Ground-state bootstrap of three coupled Kerr oscillators

Bosonic modes a, b and c have, with no cut-off on the number of quanta,
  H = a†²a² + b†²b² + c†²c² + 0.5(a†b + b†a) + 0.5(b†c + c†b) + 0.5(a†c + c†a).
Bound its lowest eigenvalue E₀ on both sides.

Bounds, including derived ones, are rounded outwards (lower ones down, upper ones up). Widths and growth factors come from the printed numbers.

H conserves a†a + b†b + c†c. Means are taken in a ground state, averaged over all phase rotations that fix H, (b, c) → (c, b), (a, b) → (b, a) and complex conjugation, so they are real. The equations of motion are
  [a, H] = 2a†a² + 0.5b + 0.5c
  [b, H] = 2b†b² + 0.5a + 0.5c
  [c, H] = 2c†c² + 0.5a + 0.5b
No operator lowers the ground energy, so ⟨O†[H, O]⟩ ≥ 0:
  O = a: −2⟨a†²a²⟩ − 0.5⟨b†a⟩ − 0.5⟨c†a⟩ ≥ 0
  O = a†: 2⟨a†²a²⟩ + 4⟨a†a⟩ + 0.5⟨b†a⟩ + 0.5⟨c†a⟩ ≥ 0
  O = a†a: −0.5⟨b†a⟩ − 0.5⟨c†a⟩ ≥ 0
  O = a†b: 2⟨a†²b†a²b⟩ − 2⟨a†b†²ab²⟩ − 0.5⟨a†b†a²⟩ + 4⟨a†b†ab⟩ − 0.5⟨a†c†ab⟩ + 0.5⟨b†²ab⟩ + 0.5⟨b†c†ab⟩ − 2⟨b†²b²⟩ − 0.5⟨b†a⟩ − 0.5⟨c†b⟩ ≥ 0

For a short certificate, H equals −1.6 + Σ v†Gv, where the positive pivots of G's Gaussian elimination show that it is a sum of squares:
  v = (c†c, b†b, c†a, a†c, a†a, 1), G = [0.474, 0, 0.046, −0.046, −0.0107, −0.44685; 0, 1, 0, 0, 0, −0.8085; 0.046, 0, 0.0107, −0.009, −0.046, 0.0007; −0.046, 0, −0.009, 0.0107, 0.046, 0.0003; −0.0107, 0, −0.046, 0.046, 0.474, −0.44685; −0.44685, −0.8085, 0.0007, 0.0003, −0.44685, 1.6], pivots ≈ 0.47, 1.0, 0.0062, 0.0029, 0.098, 0.084
    v†Gv = 0.474a†²a² − 0.009(a†²c² + c†²a²) + b†²b² + 0.474c†²c² − 0.409a†a + 0.093(a†c + c†a) − 0.617b†b − 0.409c†c + 1.6
  v = (c, b, a), G = [0.409, 0.5, 0.407; 0.5, 0.617, 0.5; 0.407, 0.5, 0.409], pivots ≈ 0.41, 0.0058, 0.0030
    v†Gv = 0.409a†a + 0.5(a†b + b†a) + 0.407(a†c + c†a) + 0.617b†b + 0.5(b†c + c†b) + 0.409c†c
  v = (c², a²), G = [0.526, 0.009; 0.009, 0.526], pivots ≈ 0.53, 0.53
    v†Gv = 0.526a†²a² + 0.009(a†²c² + c†²a²) + 0.526c†²c²
So E₀ ≥ −1.6.

By themselves, squares O†O with O above degree 2 add nothing, since their leading terms can't cancel. They count in the rows that impose both ⟨O†O⟩ ≥ 0 and ⟨O†[H, O]⟩ ≥ 0. The table has the least and greatest ⟨H⟩ that the constraints allow, for all O up to a degree, from exactly checked semidefinite duals. The width between them is relative to 0.559, the best upper bound's gain over the best coherent state, whose energy is about −0.187.

constraints | free moments | lower | upper | width | seconds
squares only | 8 | −0.945 | none | — | 0.07
both, degree 2 | 15 | −0.945 | −0.053 | 1.6 | 0.1
both, degree 3 | 35 | −0.7494 | −0.638 | 0.20 | 0.6
both, degree 4 | 65 | −0.745657913 | −0.724 | 0.039 | 3
both, degree 5 | 111 | −0.745657913 | −0.745657912 | 1.8×10⁻⁹ | 28

A trial state with 18 oscillator states a mode gives E₀ ≤ −0.745657912. With constraints left out at degree 4, and a looser tolerance that alone can cost up to 6×10⁻⁹, each bound's distance from the opposite end of the best interval, [−0.745657913, −0.745657912], grows by the factor in brackets:

restriction | lower | upper
O above degree 2 only annihilates | −0.882 (×1.4×10⁸) | −0.075 (×31)
O above degree 2 has at most one creation operator | −0.775 (×2.9×10⁷) | −0.095 (×30)
no O above degree 2 mixes modes | −0.861 (×1.2×10⁸) | −0.234 (×24)
⟨O†[H, O]⟩ ≥ 0 only to degree 3, stationarity kept | −0.745657914 (×2.0) | −0.724 (×1.0)
⟨O†O⟩ only to degree 3 | −0.7468 (×1.1×10⁶) | −0.669 (×3.5)

With ⟨H⟩ at most the trial state's energy, the constraints bound other means, beside uncertified values.

mean of | certified at degree 4 | an optimum with squares only
a†a | [0.99999, 1.00001] | 0.82
a†²a² | [0.11395, 0.11396] | 0.024
a†b + b†a | [−0.72503, −0.72502] | −0.68
a†b†ab | [0.94302, 0.94303] | 0.66

The best coherent state, rounded to a = 0.5 + 0.2i, b = −0.1 − 0.5i and c = −0.4 + 0.3i, gives E₀ ≤ −0.185. On the Fock states |0, 1, 2⟩, |0, 2, 1⟩, |1, 0, 2⟩, |1, 1, 1⟩, |1, 2, 0⟩,
  H = [2, 1, 0.5, 0.5√2, 0; 1, 2, 0, 0.5√2, 0.5; 0.5, 0, 2, 0.5√2, 0; 0.5√2, 0.5√2, 0.5√2, 0, 0.5√2; 0, 0.5, 0, 0.5√2, 2],
and the vector (−0.16, −0.16, −0.24, 1, −0.24) gives E₀ ≤ −0.57. The ratio ⟨a†²a²⟩/⟨a†a⟩² is in [0.1139, 0.1140], so the number distribution is narrower than Poisson's. The covariance of a†a and b†b is negative, in [−0.05701, −0.05695].